The one-dimensional soft-Coulomb model of [He–He–He–H]³⁺

Four electrons on a continuous line repel by w(r) = 1/√(r² + 0.5625), in atomic units. Fixed nuclei of charges 2, 2, 2 and 1 at x = −3.75, −1.75, 0.75 and 3.75 attract each with v(x) = −2/√((x + 3.75)² + 0.5625) − 2/√((x + 1.75)² + 0.5625) − 2/√((x − 0.75)² + 0.5625) − 1/√((x − 3.75)² + 0.5625). E is the lowest singlet, and E′ the second singlet. Nuclear repulsion is not included.

Bounds, including those on v and orbital energies, are rounded outwards (lower ones down, upper ones up). Gaps come from the printed numbers.

Cutting the line at ±10 with Neumann conditions can only lower E, and v ≥ −0.818 outside. With one, two, three or four electrons out there, their repulsion dropped and the rest bounded as below, the energy is at least −9.941 − 0.818 = −10.759, −7.277 − 2 × 0.818 = −8.913, −3.993 − 3 × 0.818 = −6.447 or −4 × 0.818 = −3.272. So a lower bound for |x| < 10 holds on the whole line, up to −10.759.

At the nuclei, v(−3.75) = −8/3 − 2/√4.5625 − 2/√20.8125 − 1/√56.8125 = −4.174, v(−1.75) = −2/√4.5625 − 8/3 − 2/√6.8125 − 1/√30.8125 = −4.549, v(0.75) = −2/√20.8125 − 2/√6.8125 − 8/3 − 1/√9.5625 = −4.195 and v(3.75) = −2/√56.8125 − 2/√30.8125 − 2/√9.5625 − 4/3 = −2.606. Inside the cuts, orbitals 1 to 5 have energies of at least −3.993, −3.562, −3.229, −2.541, −2.204. Dropping w gives E ≥ −2 × 3.993 − 2 × 3.562 = −15.110.

A preliminary trial state gives E ≤ −11.94. Bazley's inequality w ≥ P[P(w + c)⁻¹P]⁻¹P − c holds for any projection P and shift c > 0. If P keeps the orbital products with energy under the cutoff −11.94 + 6c, all others stay at or above −11.94, and a finite matrix gives the bound. Projected singly, the pairs in the orbitals (1,1,2,2), even or odd under exchange, would trade means for harmonic means:
pair | number | ⟨w⟩ | 1/⟨1/(w + 0.1)⟩ − 0.1
(1,1) even | 1 | 0.840 | 0.710
(1,2) odd | 3 | 0.550 − 0.125 ≈ 0.425 | 0.374
(1,2) even | 1 | 0.550 + 0.125 ≈ 0.675 | 0.539
(2,2) even | 1 | 0.674 | 0.471
First order is about −15.110 + 0.840 + 3 × 0.425 + 0.675 + 0.674 ≈ −11.646. The cutoff −11.34 keeps 104 singlets and gives −11.966. The best trial state's main configurations in the first eight orbitals have these uncertified weights.
orbitals | energy | in that matrix's lowest state | in the best trial state
(1,1,2,2) | −2 × 3.993 − 2 × 3.562 = −15.110 | 0.7510 | 0.7442
(1,2,2,3) | −3.993 − 2 × 3.562 − 3.229 = −14.346 | 0.1097 | 0.1091
(1,1,2,4) | −2 × 3.993 − 3.562 − 2.541 = −14.089 | 0.0832 | 0.0845
(1,1,3,3) | −2 × 3.993 − 2 × 3.229 = −14.444 | 0.0206 | 0.0212
(1,1,2,3) | −2 × 3.993 − 3.562 − 3.229 = −14.777 | 0.0069 | 0.0068
(1,2,3,3) | −3.993 − 3.562 − 2 × 3.229 = −14.013 | 0.0041 | 0.0044
(1,2,2,5) | −3.993 − 2 × 3.562 − 2.204 = −13.321 | 0.0039 | 0.0042
all others | – | 0.0206 | 0.0256

Rayleigh–Ritz with walls at ±10 gives upper bounds, and gaps are relative to w's effect, 3.17.
c | cutoff | Neumann states | lower | upper | gap | time
0.1 | −11.34 | 104 | −11.966 | −11.940 | 0.82% | 90 ms
0.3 | −10.14 | 289 | −11.954 | −11.943 | 0.35% | 0.18 s
0.7 | −7.74 | 1277 | −11.9473 | −11.9444 | 0.091% | 1.4 s
So −11.9473 ≤ E ≤ −11.9444. Removing electrons in turn (the least spin is lowest, by Lieb–Mattis) leaves [He–He–He–H]⁴⁺ in [−9.93977, −9.93886], costing 2.00463 to 2.00844, then [He–He–He–H]⁵⁺ in [−7.27649, −7.27648], costing 2.66237 to 2.66329, then [He–He–He–H]⁶⁺ in [−3.99233, −3.99232], costing 3.28415 to 3.28417.

The same method encloses the other state.
state | bound without w (inside the cuts) | main orbitals and weight | lower | upper | minus E
second singlet | −14.777 | (1,1,2,3), 48% | −11.5620 | −11.5591 | [0.3824, 0.3882]

Moving the four nuclei gives:
spacings | nuclear repulsion | that plus E | E′ − E
1, 1.5, 2 | 9.0511 | [−5.8370, −5.8321] | [0.6804, 0.6931]
1.5, 2, 2.5 | 6.9107 | [−6.3263, −6.3198] | [0.5345, 0.5464]
2, 2.5, 3 | 5.55438 | [−6.3930, −6.3900] | [0.3824, 0.3882]
2.5, 3, 3.5 | 4.6325 | [−6.3608, −6.3518] | [0.2164, 0.2373]
3.5, 4, 4.5 | 3.4702 | [−6.3322, −6.3232] | [0.0674, 0.0874]
So along this path the total has a local minimum between (1.5, 2, 2.5) and (2.5, 3, 3.5).